14 spin-polarized electrons on Haldane's sphere at 2l = 31 with softened Coulomb repulsion in the n = 2 level

N = 14 spin-polarized electrons share the 32 orbitals of one Landau level on a sphere, a finite shell with l = 31/2. That is the value 2l = (5/2) N − 4 of Jain's ν = 2/5 state. With n_m the number of pairs of angular momentum 2l − m (m odd), and Haldane's pseudopotentials V_m as coefficients,
H = 0.3574 n₁ + 0.3141 n₃ + 0.2732 n₅ + 0.237 n₇ + 0.2121 n₉ + 0.1948 n₁₁ + 0.1822 n₁₃ + 0.1727 n₁₅ + 0.1654 n₁₇ + 0.1598 n₁₉ + 0.1554 n₂₁ + 0.1521 n₂₃ + 0.1496 n₂₅ + 0.1478 n₂₇ + 0.1467 n₂₉ + 0.1463 n₃₁.
These are the rounded values for 1/√(r² + 1) (in units of e²/εℓ) in the n = 2 Landau level, with r the chord in magnetic lengths ℓ and radius √(27/2). There is no neutralizing background. Bound the ground-state energy E.

Bounds are rounded outwards (lower ones down, upper ones up), and the certificate's constant down. Gaps come from the printed numbers.

The 16 numbers n_m ≥ 0 sum to 91. Spread evenly over the pair states they give 21.019, the mean energy of all 4.7×10⁸ states. The occupations 11100000000001111111110000000011 of the L_z orbitals give E ≤ 20.427. An unrestricted determinant (0.3 s) gives E ≤ 20.403. Gaps to the best upper bound are given as shares of the 0.616 gained below that mean.

Minimizing ⟨H⟩ over mean n_m, under conditions that every state obeys, bounds E from below. The rank-k density multipole has the square G_k = 14 + 2 Σ R_k(m) n_m ≥ 0, where the 6j symbol in R_k(m) = 32(−1)^m{31/2 31/2 31−m; 31/2 31/2 k} makes it a polynomial in x = (31 − m)(32 − m)/511.5 − 1: R₁ = x, R₂ = (1023 x² + 2 x − 341)/680.
With G₁ alone, the minimum 18.681 has n₉ ≈ 55.19 and n₁₁ ≈ 35.81, where R₁ ≈ −0.011, −0.179 and G₁ = 0. Dually, with rounded multipliers, every V_m ≥ 0.2132 + 0.1029 R₁, and Σ R_k n_m ≥ −7, so E ≥ 91·0.2132 − 7·0.1029 ≥ 18.680.
With G₁ and G₂ alone, the minimum 20.058 has n₁ = 266/75, n₇ ≈ 66.11 and n₃₁ ≈ 21.34, where R₂ ≈ 0.508, −0.456, 1.000 and G₁ = G₂ = 0. Dually, again with rounded multipliers, every V_m ≥ 0.2332 + 0.1269 R₁ + 0.0400 R₂, so E ≥ 91·0.2332 − 7·0.1669 ≥ 20.052.
With G₁, …, G₃ alone, the minimum 20.117 has n₁ ≈ 14.82, n₉ ≈ 42.07, n₁₁ ≈ 18.58 and n₂₉ ≈ 15.53, where R₃ ≈ 0.155, 0.011, 0.252, −0.930 and G₁ = G₂ = G₃ = 0.
With G₁, …, G₅ alone, the minimum 20.123 has n₁ ≈ 14.19, n₉ ≈ 55.35, n₁₁ ≈ 2.17, n₂₃ ≈ 1.22 and n₂₅ ≈ 18.07, where R₅ ≈ −0.365, −0.003, −0.282, 0.261, −0.076 and G₁ = G₂ = G₃ = G₅ = 0.
Each row gives the bound, and the multipole that its minimum violates most, both from unrounded n_m.
conditions | E ≥ | gap | worst multipole | time
G_k, k ≤ 1 | 18.681 | 280% | G₂ = −74 | <1 ms
G_k, k ≤ 2 | 20.058 | 56% | G₇ = −72 | <1 ms
G_k, k ≤ 3 | 20.117 | 46% | G₅ = −33 | <1 ms
G_k, k ≤ 4 | 20.117 | 46% | G₅ = −33 | <1 ms
G_k, k ≤ 5 | 20.123 | 45% | G₆ = −41 | 1 ms
G_k, k ≤ 6 | 20.162 | 39% | G₇ = −38 | 2 ms
G_k, k ≤ 8 | 20.208 | 32% | G₁₈ = −14 | 2 ms
G_k, k ≤ 10 | 20.208 | 32% | G₁₈ = −14 | 3 ms
G_k, k ≤ 12 | 20.209 | 31% | G₁₈ = −14 | 4 ms
G_k, k ≤ 16 | 20.209 | 31% | G₁₈ = −12 | 7 ms
G_k, k ≤ 20 | 20.210 | 31% | all ≥ 0 | 10 ms
Onsager's choice, subtracting the potential's own multipole expansion, gives 20.173 (gap 37%).

A rounded certificate for the full linear program subtracts
0.06423 G₁ + 0.02195 G₂ + 0.00263 G₃ + 0.00252 G₅ + 0.00369 G₆ + 0.00262 G₇ + 0.00077 G₈ + 0.00015 G₁₂ + 0.00009 G₁₃ + 0.00017 G₁₈ + 0.00016 G₁₉
from H, leaving the constant −1.38572 and pair energies ≥ 0.23731. So E ≥ 91·0.23731 − 1.38572 ≥ 20.209. The best trial state's excess of 0.194 over that sits, by unrounded values, in G₁ (28%), G₂ (24%), G₆ (13%), G₅ (10%), G₇ (10%) and G₃ (7%), with the other 8% in smaller terms. The unrounded certificate, which isn't printed, proves the stronger 20.210.

For cubic O, O†O + OO† has no three-body part, so it constrains the n_m too. Its positivity for O = a†a†a† (T1: 42 blocks up to 5×5, 50 ms) gives 20.236 (gap 27%). Adding O = a†a†a (T2: 46 blocks up to 16×16, 0.2 s) gives 20.288 (gap 19%). In all, 20.288 ≤ E ≤ 20.403, with the lower bound from the run with T2, whose own certificate isn't printed.

The mean n_m for m ≤ 19 at each optimum, and the structure factor from all the unrounded n_m (uncertified):
m | x | spread evenly | linear program | + T1, T2 | best trial
1 | 0.82 | 11.19 | 11.11 | 9.83 | 9.27
3 | 0.59 | 10.46 | 2.89 | 4.75 | 6.62
5 | 0.37 | 9.72 | 0 | 7.44 | 9.58
7 | 0.17 | 8.99 | 28.92 | 15.14 | 11.48
9 | −0.01 | 8.26 | 4.31 | 11.28 | 11.14
11 | −0.18 | 7.52 | 13.05 | 10.28 | 9.13
13 | −0.33 | 6.79 | 10.42 | 7.30 | 7.24
15 | −0.47 | 6.05 | 3.76 | 4.82 | 5.36
17 | −0.59 | 5.32 | 0 | 3.28 | 4.01
19 | −0.70 | 4.59 | 0 | 2.60 | 3.46
G_k/14 for k = 1, …, 12, linear program: 0, 0, 0, 3.20, 0, 0, 0, 0, 1.33, 1.66, 0.10, 0.
+ T1, T2: 0.00, 0.04, 0.31, 2.09, 0.41, 0.29, 0.30, 0.53, 0.79, 0.82, 0.68, 0.62.
Best trial: 0.06, 0.15, 0.37, 1.54, 0.54, 0.49, 0.52, 0.58, 0.67, 0.70, 0.73, 0.74.

Adding ⟨H⟩ ≤ 20.403 and extremizing each quantity proves that every ground state has 2.31 ≤ ⟨n₁⟩ ≤ 13.60, 2.52 ≤ ⟨n₃⟩ ≤ 20.05, 1.79 ≤ ⟨G₄⟩ ≤ 32.60 and G₁ ≤ 1.82. As L(L + 1) = 255.75 G₁, its angular momentum is L ≤ 21, out of a possible 126.